Mean-field theory and entanglement in the transverse-field Ising model on a graph of six sites and eight bonds

Each site has a spin ½ with Pauli matrices X, Y, Z, and a string is a product of these. Is the lowest energy of a product of single-site states also a lower bound on the lowest eigenvalue E₀?
  (a) H = Z₁Z₂ + Z₂Z₃ + Z₂Z₄ + Z₃Z₄ + Z₃Z₅ + Z₃Z₆ + Z₄Z₅ + Z₄Z₆ − 2X₁ − 2X₂ − 2X₃ − 2X₄ − 2X₅ − 2X₆
  (b) H = 4Z₁Z₂ + Z₂Z₃ + Z₂Z₄ + 4Z₃Z₄ + 3Z₃Z₅ + Z₃Z₆ + 3Z₄Z₅ + Z₄Z₆ − 2X₁ − 2X₂ − 5X₃ − 5X₄ − 2X₅ − 2X₆

Bounds are rounded outwards (lower ones down, upper ones up). Percentages come from the rounded numbers as printed.

(a) Such a product, with Bloch vectors (xᵢ, yᵢ, zᵢ), has the energy E = z₁z₂ + z₂z₃ + z₂z₄ + z₃z₄ + z₃z₅ + z₃z₆ + z₄z₅ + z₄z₆ − 2x₁ − 2x₂ − 2x₃ − 2x₄ − 2x₅ − 2x₆. Each vector has length at most 1, so with one Lagrange multiplier for each site,
  L = (5/2)(x₁² + z₁²) + (5/2)(x₂² + z₂²) + (5/2)(x₃² + z₃²) + (5/2)(x₄² + z₄²) + (5/2)(x₅² + z₅²) + (5/2)(x₆² + z₆²) ≤ 15,
and completing the squares gives
  2E + L + 48/5 = (1/10)(5x₁ − 4)² + (1/10)(5x₂ − 4)² + (1/10)(5x₃ − 4)² + (1/10)(5x₄ − 4)² + (1/10)(5x₅ − 4)² + (1/10)(5x₆ − 4)² + (1/10)(5z₁ + 2z₂)² + (1/10)(2z₃ + 2z₄ + 5z₅)² + (1/10)(2z₃ + 2z₄ + 5z₆)² + (1/170)(10z₂ + 17z₃ + 2z₄)² + (3/646)(10z₂ + 19z₄)² + (199/190)z₂².
So every product of single-site states, and every mixture of them, has E ≥ −(15 + 48/5)/2 = −123/10 = −12.3.

Now allow entanglement, and take these blocks side by side (unnormalized, with Z = 1 on ↑):
  3|↑↑↑⟩ + 4|↑↑↓⟩ + 5|↑↓↑⟩ + 4|↑↓↓⟩ + 4|↓↑↑⟩ + 5|↓↑↓⟩ + 4|↓↓↑⟩ + 3|↓↓↓⟩ on sites 1, 2 and 3, with ⟨X₁⟩ = ⟨X₃⟩ = 32/33, ⟨X₂⟩ = 31/33, ⟨Z₂⟩ = ⟨Z₃⟩ = 0, ⟨Z₁Z₂⟩ = ⟨Z₂Z₃⟩ = −8/33
  3|↑↑↑⟩ + 4|↑↑↓⟩ + 4|↑↓↑⟩ + 5|↑↓↓⟩ + 5|↓↑↑⟩ + 4|↓↑↓⟩ + 4|↓↓↑⟩ + 3|↓↓↓⟩ on sites 4, 5 and 6, with ⟨X₄⟩ = 31/33, ⟨Z₄⟩ = ⟨Z₅⟩ = ⟨Z₆⟩ = 0, ⟨X₅⟩ = ⟨X₆⟩ = 32/33, ⟨Z₄Z₅⟩ = ⟨Z₄Z₆⟩ = −8/33
A term's mean is the product of its parts' means in the blocks. This gives ⟨H⟩ = −8/33 − 8/33 − 8/33 − 8/33 − 2·(32/33) − 2·(31/33) − 2·(32/33) − 2·(31/33) − 2·(32/33) − 2·(32/33) = −412/33 ≤ −12.4848. That is 1.5% deeper than the bound on products. So mean-field theory gives no lower bound, and every ground state is entangled.

On any set of mutually anticommuting strings P, Σ⟨P⟩² ≤ 1, because the operator Σ⟨P⟩P has the mean Σ⟨P⟩² and squares to that same number. These inequalities can be added with weights. The weighted sets
  6 × {Z₁Z₂, X₁}
  5 × {Z₂Z₃, X₂}
  2 × {Z₂Z₄, X₂}
  3 × {Z₂Z₄, X₄}
  5 × {Z₃Z₄, X₃}
  2 × {Z₃Z₅, X₃}
  3 × {Z₃Z₅, X₅}
  1 × {Z₄Z₅, X₄}
  4 × {Z₄Z₅, X₅}
  5 × {Z₃Z₆, X₆}
  3 × {Z₄Z₆, X₄}
  2 × {Z₄Z₆, X₆}
add up to 6⟨Z₁Z₂⟩² + 5⟨Z₂Z₃⟩² + 5⟨Z₂Z₄⟩² + 5⟨Z₃Z₄⟩² + 5⟨Z₃Z₅⟩² + 5⟨Z₃Z₆⟩² + 5⟨Z₄Z₅⟩² + 5⟨Z₄Z₆⟩² + 6⟨X₁⟩² + 7⟨X₂⟩² + 7⟨X₃⟩² + 7⟨X₄⟩² + 7⟨X₅⟩² + 7⟨X₆⟩² ≤ 41. By Cauchy–Schwarz, with each squared coupling divided by its coefficient in that sum,
  ⟨H⟩² ≤ 41·(1/6 + 1/5 + 1/5 + 1/5 + 1/5 + 1/5 + 1/5 + 1/5 + 4/6 + 4/7 + 4/7 + 4/7 + 4/7 + 4/7) = 43829/210,
so all states have ⟨H⟩ ≥ −14.4468.

Hence −14.4468 ≤ E₀ ≤ −12.4848, a gap of 16% of the trial energy's depth below the spectrum's mean (at 0). Numerically (uncertified) E₀ ≈ −12.8587, so the lower bound has 81% of the slack.

(b) Here E = 4z₁z₂ + z₂z₃ + z₂z₄ + 4z₃z₄ + 3z₃z₅ + z₃z₆ + 3z₄z₅ + z₄z₆ − 2x₁ − 2x₂ − 5x₃ − 5x₄ − 2x₅ − 2x₆. With
  L = 5(x₁² + z₁²) + 5(x₂² + z₂²) + 6(x₃² + z₃²) + 6(x₄² + z₄²) + 3(x₅² + z₅²) + 3(x₆² + z₆²) ≤ 28,
we have
  2E + L + 63/5 = (1/3)(3x₅ − 2)² + (1/3)(3x₆ − 2)² + (1/5)(5x₁ − 2)² + (1/5)(5x₂ − 2)² + (1/5)(5z₁ + 4z₂)² + (1/6)(6x₃ − 5)² + (1/6)(6x₄ − 5)² + 3(z₃ + z₄ + z₅)² + (1/3)(z₃ + z₄ + 3z₆)² + (1/24)(3z₂ + 8z₃ + 2z₄)² + (1/40)(3z₂ + 10z₄)² + (6/5)z₂².
So every product of single-site states has E ≥ −(28 + 63/5)/2 = −203/10 = −20.3.

Now allow entanglement, and take these blocks side by side:
  2|↑↑⟩ + 5|↑↓⟩ + 5|↓↑⟩ + 2|↓↓⟩ on sites 1 and 2, with ⟨X₁⟩ = ⟨X₂⟩ = 20/29, ⟨Z₂⟩ = 0, ⟨Z₁Z₂⟩ = −21/29
  |↑↑↑⟩ + 2|↑↑↓⟩ + 2|↑↓↑⟩ + 2|↑↓↓⟩ + 2|↓↑↑⟩ + 2|↓↑↓⟩ + 2|↓↓↑⟩ + |↓↓↓⟩ on sites 3, 4 and 5, with ⟨X₃⟩ = ⟨X₄⟩ = ⟨X₅⟩ = 12/13, ⟨Z₃⟩ = ⟨Z₄⟩ = 0, ⟨Z₃Z₄⟩ = ⟨Z₃Z₅⟩ = ⟨Z₄Z₅⟩ = −3/13
  |↑⟩ + |↓⟩ on site 6, with ⟨X₆⟩ = 1, ⟨Z₆⟩ = 0
This gives ⟨H⟩ = 4·(−21/29) + 4·(−3/13) + 3·(−3/13) + 3·(−3/13) − 2·(20/29) − 2·(20/29) − 5·(12/13) − 5·(12/13) − 2·(12/13) − 2 = −7932/377 ≤ −21.0397. That is 3.6% deeper than the bound on products, so the ground state is entangled.

The weighted sets
  2 × {Z₁Z₂, X₁}
  2 × {Z₁Z₂, X₂}
  1 × {Z₂Z₃, X₃}
  1 × {Z₂Z₄, X₄}
  3 × {Z₃Z₄, X₃}
  1 × {Z₃Z₄, X₄}
  1 × {Z₃Z₅, X₃}
  2 × {Z₃Z₅, X₅}
  3 × {Z₄Z₅, X₄}
  1 × {Z₃Z₆, X₆}
  1 × {Z₄Z₆, X₆}
add up to 4⟨Z₁Z₂⟩² + ⟨Z₂Z₃⟩² + ⟨Z₂Z₄⟩² + 4⟨Z₃Z₄⟩² + 3⟨Z₃Z₅⟩² + ⟨Z₃Z₆⟩² + 3⟨Z₄Z₅⟩² + ⟨Z₄Z₆⟩² + 2⟨X₁⟩² + 2⟨X₂⟩² + 5⟨X₃⟩² + 5⟨X₄⟩² + 2⟨X₅⟩² + 2⟨X₆⟩² ≤ 18. By Cauchy–Schwarz,
  ⟨H⟩² ≤ 18·(16/4 + 1 + 1 + 16/4 + 9/3 + 1 + 9/3 + 1 + 4/2 + 4/2 + 25/5 + 25/5 + 4/2 + 4/2) = 648,
so all states have ⟨H⟩ ≥ −18√2 ≥ −25.4559.

Hence −25.4559 ≤ E₀ ≤ −21.0397, a gap of 21% of the trial energy's depth below the spectrum's mean (at 0). Numerically E₀ ≈ −21.2904, so the lower bound has 94% of the slack.